Is Seidl's plan optimal for three electrons with a softened Coulomb repulsion?

On a continuous line, the unit cells from x = 0 to 7 have constant densities ρ = A 0.05, B 0.1, C 0.15, D 0.4, E 0.95, F 0.95, G 0.4. Pairs at distance d repel with w = 1/√(d² + 9). V is the least mean repulsion of any plan, a joint distribution of the 3 positions with density ρ.

Bounds on V are rounded outwards (lower ones down, upper ones up), and percentages come from the printed numbers. Numbers after “at least” are rounded down, and those after “within” up, as is the constant κ.

With ∫xρ = 14.05 and ∫x²ρ = 71.20, the mean d² of a pair is at most (71.20 − 197.4/3) = 5.40, which would need a fixed centre of mass. As w is falling and convex in d², V ≥ 0.790.

The running totals of ρ are 0.05, 0.15, 0.3, 0.7, 1.65, 2.6, 3. Seidl's plan puts particles where they reach t, t + 1 and t + 2, for t uniform in (0, 1), moving linearly through
t | positions | repulsion, at the unrounded positions
0 | 0, 4.32, 5.37 | 0.667
0.05 | 1, 4.37, 5.42 | 0.723
0.15 | 2, 4.47, 5.53 | 0.788
0.3 | 3, 4.63, 5.68 | 0.856
0.6 | 3.75, 4.95, 6 | 0.891
0.65 | 3.88, 5, 6.13 | 0.891
0.7 | 4, 5.05, 6.25 | 0.891
1 | 4.32, 5.37, 7 | 0.856
Integrating over t gives V ≤ 0.8465338. The plan would be optimal if w were convex in d, but w is concave below d ≈ 2.12. The tangent at d = 3.82 stays under w down to 0, and using it on that stretch makes w convex and gives V ≥ 0.8123637. The two differ because neighbours come within 1.06.

A plan on cell centres becomes a continuous one, with the same distances, when all particles slide together across their cells. This one gives V ≤ 0.8480:
probability | cells | d | repulsion, rounded
0.05 | AEF | 4, 5, 1 | 0.2000 + 0.1715 + 0.3162 = 0.6877
0.1 | BEF | 3, 4, 1 | 0.2357 + 0.2000 + 0.3162 = 0.7519
0.15 | CFF | 3, 3, 0 | 0.2357 + 0.2357 + 0.3333 = 0.8047
0.2 | DEG | 1, 3, 2 | 0.3162 + 0.2357 + 0.2774 = 0.8293
0.2 | DFF | 2, 2, 0 | 0.2774 + 0.2774 + 0.3333 = 0.8881
0.1 | EEF | 0, 1, 1 | 0.3333 + 0.3162 + 0.3162 = 0.9657
0.2 | EEG | 0, 2, 2 | 0.3333 + 0.2774 + 0.2774 = 0.8881

For a lower bound, take any plan and round each coordinate up or down at random, independently and without bias, to a mesh of spacing h. That adds a variance of h²/6 on average, so if w″ ≤ κ the repulsion rises by at most κh²/6 for each pair, or κh²/2 in all. Here w″ peaks at d² = 13.5, and κ = 0.0075 suffices. Whatever the plan, each cell's weight goes equally to its ends, giving node occupations m. So for any potential u on the nodes, the rounded plan costs at least the mesh bound, Σmu + min(repulsion − Σu), minimized over all their configurations. For h = 1, with an optimal u rounded:
x = 0, 1, 2, 3, 4, 5, 6, 7: m = 0.025, 0.075, 0.125, 0.275, 0.675, 0.95, 0.675, 0.2; u = 0, 0.057, 0.1284, 0.2058, 0.2863, 0.3108, 0.258, 0.1775
Rounded down, Σmu is 0.77508 and the minimum is 0.05463, with particles at 4, 4 and 7.

Finer meshes, with upper bounds from sliding plans across cells of side h (the best of which stands for V in gap/V), give
h | nodes | mesh bound | κh²/2, rounded up | V ≥ | V ≤ | gap/V | time
1 | 8 | 0.8297 | 0.0038 | 0.8259 | 0.8480 | 2.6% | 0.01 s
1/2 | 15 | 0.8358 | 0.0010 | 0.8348 | 0.8407 | 0.70% | <0.01 s
1/4 | 29 | 0.83762 | 0.00024 | 0.83738 | 0.83874 | 0.16% | 0.02 s
1/8 | 57 | 0.83800 | 0.00006 | 0.83794 | 0.83829 | 0.042% | 0.04 s
1/16 | 113 | 0.838118 | 0.000015 | 0.838103 | 0.838189 | 0.010% | 0.2 s
1/32 | 225 | 0.8381467 | 0.0000037 | 0.8381430 | 0.8381642 | 0.0025% | 1 s

In the finest mesh plan, particles can coincide, and the centre of mass has variance 0.17, against 0.34 in Seidl's. A particle's mean distance to its nearest neighbour, by its cell, is (uncertified)
cell | A | B | C | D | E | F | G
Seidl's plan | 3.84 | 2.92 | 2.05 | 1.34 | 1.05 | 1.05 | 1.34
mesh plan | 4.38 | 3.63 | 2.76 | 1.39 | 0.52 | 0.55 | 1.97

The best of these bounds are 0.8381430 ≤ V ≤ 0.8381642, so Seidl's plan is too high by at least 0.99%. Changing the range in w = 1/√(d² + s), and taking the better of the mesh h = 1/16 and the bounds from Seidl's plan:
s | V ≥ | V ≤ | Seidl's plan | which is
1 | 1.55829 | 1.55864 | 1.55864 | within 0.023%, but not proved optimal
4 | 1.11069 | 1.11089 | 1.11762 | too high by at least 0.60%
25 | 0.55354 | 0.55358 | 0.55767 | too high by at least 0.73%
81 | 0.323702 | 0.323709 | 0.325009 | too high by at least 0.40%